Bounds on ground-state correlations in the attractive Hubbard model on the triangular tube at n = 1

Spin-½ electrons move on an infinite one-dimensional lattice with sites A, B and C in each cell. Each cell's bonds, with the far end's cell offset in brackets, are of two types:
  α (legs): A–A(1), B–B(1), C–C(1), with t = 1
  β (rungs): A–B, A–C, B–C, with t = 0.5
Each site has four bonds.

  H = −Σ_bonds t T_ij + Σ_sites U d_i,

with T_ij = Σ_σ (c†_iσ c_jσ + h.c.), n_i = n_i↑ + n_i↓ and d_i = n_i↑ n_i↓. Here U = −6. There is n = 1 electron per site, and e is the ground-state energy per site. What can be proved about ⟨d(A0)⟩ and ⟨S(A0)·S(A1)⟩, with S_i the spin at i, and about other local means, in any ground state averaged over the translations and point symmetries of H? Sites are named by position, so B1 is site B of cell 1.

Bounds and proved ranges are rounded outwards (lower ends down, upper ends up), and a tiny safety margin can shift even round values. Percentages and ratios come from the printed numbers.

Averaging also over spin rotations changes none of the means bounded here. The state's expectation values (moments) have the given density, and obey four more kinds of constraint. Minimizing and maximizing a mean over all symmetric moments that do so is a semidefinite program, whose dual certifies the range.

Positivity: ⟨O†O⟩ ≥ 0 for every O on one bond, and for all linear combinations of the following. Operators are taken from windows: those of radius 0 to 3, counted in bonds, around the sites A0 A1 hold 2, 8, 14 and 20 sites. The largest supplies c_i; b_i. That of radius 1 supplies S_i; {n_i, n_i²}; c_i c_i; c†_i c_j; c_i c_j; ñ_i c_j; S_i c_j; c†_i c_j c_j; S_i S_j. Here a pair i, j is a bond; ñ_i = n_i − 1; b_iσ = (2n_i,−σ − 1)c_iσ. Adjoints and all spin components are included. Positivity is also imposed for all O on the sites A0 B0 A1 B1. These involve 753 moments and give e ≥ −3.5361.

Energy: a ground state lies below every trial state. Uncorrelated sites, filled at random so as to minimize just the on-site terms, have energy −3. A Hartree–Fock state in a doubled cell (densities that differ by up to 1.77 on equivalent sites) gives e ≤ −3.3694. Matrix-product states of bond dimension 16, 40 and 100 give e ≤ −3.3620, −3.4337 and −3.4506. So the moments' energy is held below −3.4506.

Stationarity: ⟨[H, O]⟩ = 0 for every number-conserving O. A search among O of low degree gave 13 independent equations with no new moments, raising the bound to −3.5347. Examples follow. We write P_ij = c†_i↑ c†_i↓ c_j↓ c_j↑ + h.c., X_ij = Σ_σ (c†_iσ c_jσ + h.c.) n_i,−σ, Y_ij = Σ_σ (c†_iσ c_jσ + h.c.)(n_i,−σ − n_j,−σ)², S_ij = ½ c†_i σ c_j + h.c. (σ being the Pauli matrices) and R_kij = c†_k↑ c†_k↓ (c_i↓ c_j↑ + c_j↓ c_i↑) + h.c.
O = Σ_σ n_i,−σ c†_iσ c_jσ − h.c., with i = A2, j = A1, gives after merging equivalent terms
  4⟨d(A1)⟩ − ⟨n(A1) n(A2)⟩ + 4⟨S(A1)·S(A2)⟩ + 2⟨P(A1,A2)⟩ − 3⟨Y(A1,A2)⟩ + ⟨X(A1,B2)⟩ + ⟨X(A0,A2)⟩ − 0.5⟨n(A2) T(A1,B2)⟩ + 2⟨S(A2)·S(A1,B2)⟩ + ⟨R(A2,A1,B2)⟩ − 0.5⟨n(A2) T(A1,A3)⟩ + 2⟨S(A2)·S(A1,A3)⟩ + ⟨R(A2,A1,A3)⟩ = 0.
From the best trial state's unrounded means these terms are about 1.766, −0.585, −0.137, 0.951, −1.882, −0.035, −0.031, 0.023, −0.050, 0.016, 0.061, −0.133 and 0.114, with sum 0.078. Without stationarity, the moments found at the lowest and highest ⟨d(A0)⟩ make it −1.08 and 1.32.
O = Σ_σ n_i,−σ c†_iσ c_jσ − h.c., with i = B0, j = A0, gives after merging equivalent terms
  2⟨d(A0)⟩ − 0.5⟨n(A0) n(B0)⟩ + 2⟨S(A0)·S(B0)⟩ + ⟨P(A0,B0)⟩ + 0.5⟨X(A0,B0)⟩ − 3⟨Y(A0,B0)⟩ + 2⟨X(A0,B1)⟩ − 0.25⟨n(A0) T(B0,C0)⟩ + ⟨S(A0)·S(B0,C0)⟩ + 0.5⟨R(A0,B0,C0)⟩ − ⟨n(B0) T(A0,B1)⟩ + 4⟨S(B0)·S(A0,B1)⟩ + 2⟨R(B0,A0,B1)⟩ = 0.
From the best trial state's unrounded means these terms are about 0.88, −0.45, −0.01, 0.23, 0.05, −0.56, −0.07, −0.05, −0.01, 0.01, 0.05, −0.10 and 0.03, which cancel to two decimals. Without stationarity, the moments found at the lowest and highest ⟨d(A0)⟩ make it −0.24 and 0.38.

Stability: the state is a ground state of H − μN for some chemical potential μ, so ⟨O†[H − μN, O]⟩ ≥ 0. This is imposed for linear combinations of one-site operators from the window of radius 1. Since μ is unknown, they have to conserve N. For Hermitian O it is the sum rule ⟨[O, [H, O]]⟩ ≥ 0:
  O = d(A0) gives ⟨X(A0,B0)⟩ + 2⟨X(A0,A1)⟩ ≥ 0;
  O = n(A0) gives ⟨T(A0,B0)⟩ + 2⟨T(A0,A1)⟩ ≥ 0.

The table has the proved ranges as constraints are added, and then as some are weakened again.
constraints | ⟨d(A0)⟩ | ⟨S(A0)·S(A1)⟩ | seconds
single bonds and energy | 0.133 to 0.497 | −0.5504 to 0.0592 | 0.1
positivity and energy | 0.375 to 0.474 | −0.0849 to −0.0101 | 7
+ stationarity | 0.390 to 0.452 | −0.0657 to −0.0218 | 7
+ stability | 0.390 to 0.452 | −0.0657 to −0.0218 | 7
all four, with the mean-field ceiling −3.3694 | 0.367 to 0.463 | −0.0805 to −0.0110 | 8
no energy ceiling | 0.000 to 0.501 | −0.3629 to 0.2500 | 6
no energy ceiling and no stability | 0.000 to 0.501 | −0.4497 to 0.2500 | 6
For ⟨d(A0)⟩, stationarity narrows the range by 37%. With no ceiling it is 8.1 times as wide. For ⟨S(A0)·S(A1)⟩, stationarity narrows the range by 41%. With no ceiling it is 14 times as wide, and there stability cuts 12% of the range.

With all constraints, the proved ranges are these, beside uncertified values.
mean | bonds apart | proved range | best trial state | mean field
⟨d(A0)⟩ | 0 | 0.390 to 0.452 | 0.441 | 0.444
⟨T(A0,B0)⟩ | 1 | −0.025 to 0.514 | 0.221 | 0.183
⟨T(A0,A1)⟩ | 1 | 0.566 to 0.977 | 0.692 | 0.612
⟨T(A0,B1)⟩ | 2 | −0.178 to 0.100 | −0.015 | −0.006
⟨T(A0,A2)⟩ | 2 | −0.282 to 0.310 | 0.004 | 0.000
⟨S(A0)·S(A1)⟩ | 1 | −0.0657 to −0.0218 | −0.0343 | −0.0351
⟨S(A0)·S(B0)⟩ | 1 | −0.032 to 0.017 | −0.005 | −0.005
⟨S(A0)·S(B1)⟩ | 2 | −0.041 to 0.027 | −0.001 | −0.0004
⟨S(A0)·S(A2)⟩ | 2 | −0.057 to 0.052 | −0.002 | −0.001
⟨n(A0) n(A1)⟩ | 1 | 0.177 to 1.072 | 0.585 | 0.176
⟨n(A0) n(B0)⟩ | 1 | 0.593 to 1.617 | 0.906 | 0.738
⟨n(A0) n(A2)⟩ | 2 | 0.321 to 1.788 | 1.128 | 1.776
⟨n(A0) n(B1)⟩ | 2 | 0.335 to 1.486 | 1.049 | 1.255
⟨P(A0,A1)⟩ | 1 | −0.003 to 0.639 | 0.476 | 0.047
⟨P(A0,B0)⟩ | 1 | −0.324 to 0.558 | 0.233 | 0.006

The sign of the spin correlation is antiferromagnetic for ⟨S(A0)·S(A1)⟩, and left open for ⟨S(A0)·S(B0)⟩, ⟨S(A0)·S(B1)⟩ and ⟨S(A0)·S(A2)⟩. The ranges exclude the mean-field value of ⟨n(A0) n(A1)⟩. The energy itself is known to 19% of the 0.4506 gained over the uncorrelated sites: −3.5347 ≤ e ≤ −3.4506.